A conformal image of the disc, of degree 7

The region is the image of |z| < 1 under f = z + z²/2 + z³/3 + z⁴/4 + z⁵/15 + z⁶/18 + z⁷/21. Bound the lowest eigenvalue λ of the continuum −∇² with a hard wall.

Bounds are rounded outwards (lower ones down, upper ones up). Gaps and percentages come from the printed bounds.

Here f′ = 1 + z + z² + z³ + z⁴/3 + z⁵/3 + z⁶/3. As (1 − z)f′ = 1 − 2z⁴/3 − z⁷/3 has a positive real part, f is close-to-convex and so one-to-one (Kaplan). Pulled back to the disc, with z = r exp(iθ), the problem is −∇²ψ = λ|f′|²ψ. The area is π(1 + 1/2 + 1/3 + 1/4 + 1/45 + 1/54 + 1/63) ≤ 2.13995π, so with j = 2.4048255…, Faber–Krahn gives λ ≥ j²/2.13995 ≥ 2.702. The trial state 1 − r² gives λ ≤ 1/(1/6 + 1/24 + 1/60 + 1/120 + 1/1890 + 1/3024 + 1/4536) ≤ 4.266. The torsion function solves −∇²w₁ = |f′|² term by term:

source | term of w₁ | ∫source×w₁/π
1 | (1 − r²)/4 | 97/480
r² | (1 − r⁴)/16 | 0.071740
r⁴ | (1 − r⁶)/36 | 0.037308
r⁶ | (1 − r⁸)/64 | 0.022998
r⁸/9 | (1 − r¹⁰)/900 | 0.001738
r¹⁰/9 | (1 − r¹²)/1296 | 0.001260
r¹²/9 | (1 − r¹⁴)/1764 | 0.000956
2r × cos θ | (r − r³)/4 × cos θ | 341/4320
2r³ × cos θ | (r − r⁵)/12 × cos θ | 0.041156
2r⁵ × cos θ | (r − r⁷)/24 × cos θ | 0.025406
2r⁷/3 × cos θ | (r − r⁹)/120 × cos θ | 0.005763
2r⁹/9 × cos θ | (r − r¹¹)/540 × cos θ | 0.001394
2r¹¹/9 × cos θ | (r − r¹³)/756 × cos θ | 0.001058
2r² × cos 2θ | (r² − r⁴)/6 × cos 2θ | 0.025728
2r⁴ × cos 2θ | (r² − r⁶)/16 × cos 2θ | 0.015821
2r⁶/3 × cos 2θ | (r² − r⁸)/90 × cos 2θ | 0.003579
2r⁸/3 × cos 2θ | (r² − r¹⁰)/144 × cos 2θ | 0.002591
2r¹⁰/9 × cos 2θ | (r² − r¹²)/630 × cos 2θ | 0.000655
2r³ × cos 3θ | (r³ − r⁵)/8 × cos 3θ | 3/320
2r⁵/3 × cos 3θ | (r³ − r⁷)/60 × cos 3θ | 0.002114
2r⁷/3 × cos 3θ | (r³ − r⁹)/108 × cos 3θ | 0.001527
2r⁹/3 × cos 3θ | (r³ − r¹¹)/168 × cos 3θ | 0.001156
2r⁴/3 × cos 4θ | (r⁴ − r⁶)/30 × cos 4θ | 1/1200
2r⁶/3 × cos 4θ | (r⁴ − r⁸)/72 × cos 4θ | 0.000604
2r⁸/3 × cos 4θ | (r⁴ − r¹⁰)/126 × cos 4θ | 0.000459
2r⁵/3 × cos 5θ | (r⁵ − r⁷)/36 × cos 5θ | 1/2592
2r⁷/3 × cos 5θ | (r⁵ − r⁹)/84 × cos 5θ | 0.000291
2r⁶/3 × cos 6θ | (r⁶ − r⁸)/42 × cos 6θ | 1/7056

The last column adds up to m₁ ≤ 0.55706. The disc with the same torsional rigidity πm₁ has a lower level (Kohler-Jobin), so λ ≥ j²/√(8m₁) ≥ 2.7394. Iterate −∇²wₙ₊₁ = |f′|²wₙ exactly, with mₙ = ∫|f′|²wₙ/π and m₀ = area/π. Then wₙ has the energy m₂ₙ₋₁/m₂ₙ, an upper bound, and the variance m₂ₙ₋₂/m₂ₙ − (m₂ₙ₋₁/m₂ₙ)². From below, Payne–Rayner's (∫ψ)² ≥ (4π/λ)∫ψ² gives λ²ⁿ⁺¹ ≥ 4/m₂ₙ, and Temple can use λ₂ ≥ 5.4, twice Faber–Krahn's bound (Krahn–Szegő).

n | m₂ₙ₋₁ | m₂ₙ | variance | Payne–Rayner | Temple | upper | Temple's gap/upper | time so far
1 | 0.557056 | 0.195024 | 2.814 | 2.7373 | 1.750 | 2.857 | 39% | 5 ms
2 | 0.0704846 | 0.0256054 | 0.039 | 2.7462 | 2.737 | 2.75273 | 0.57% | 40 ms
3 | 0.00931046 | 0.00338599 | 0.00131 | 2.7473 | 2.74920 | 2.749701 | 0.018% | 0.1 s

The best mixtures of the first two, three and four iterates put λ in [2.7430, 2.7501], [2.749571, 2.749590] and [2.749588, 2.749589]. Against the last upper bound, Faber–Krahn is 1.7% too low, and Kohler-Jobin 0.37%.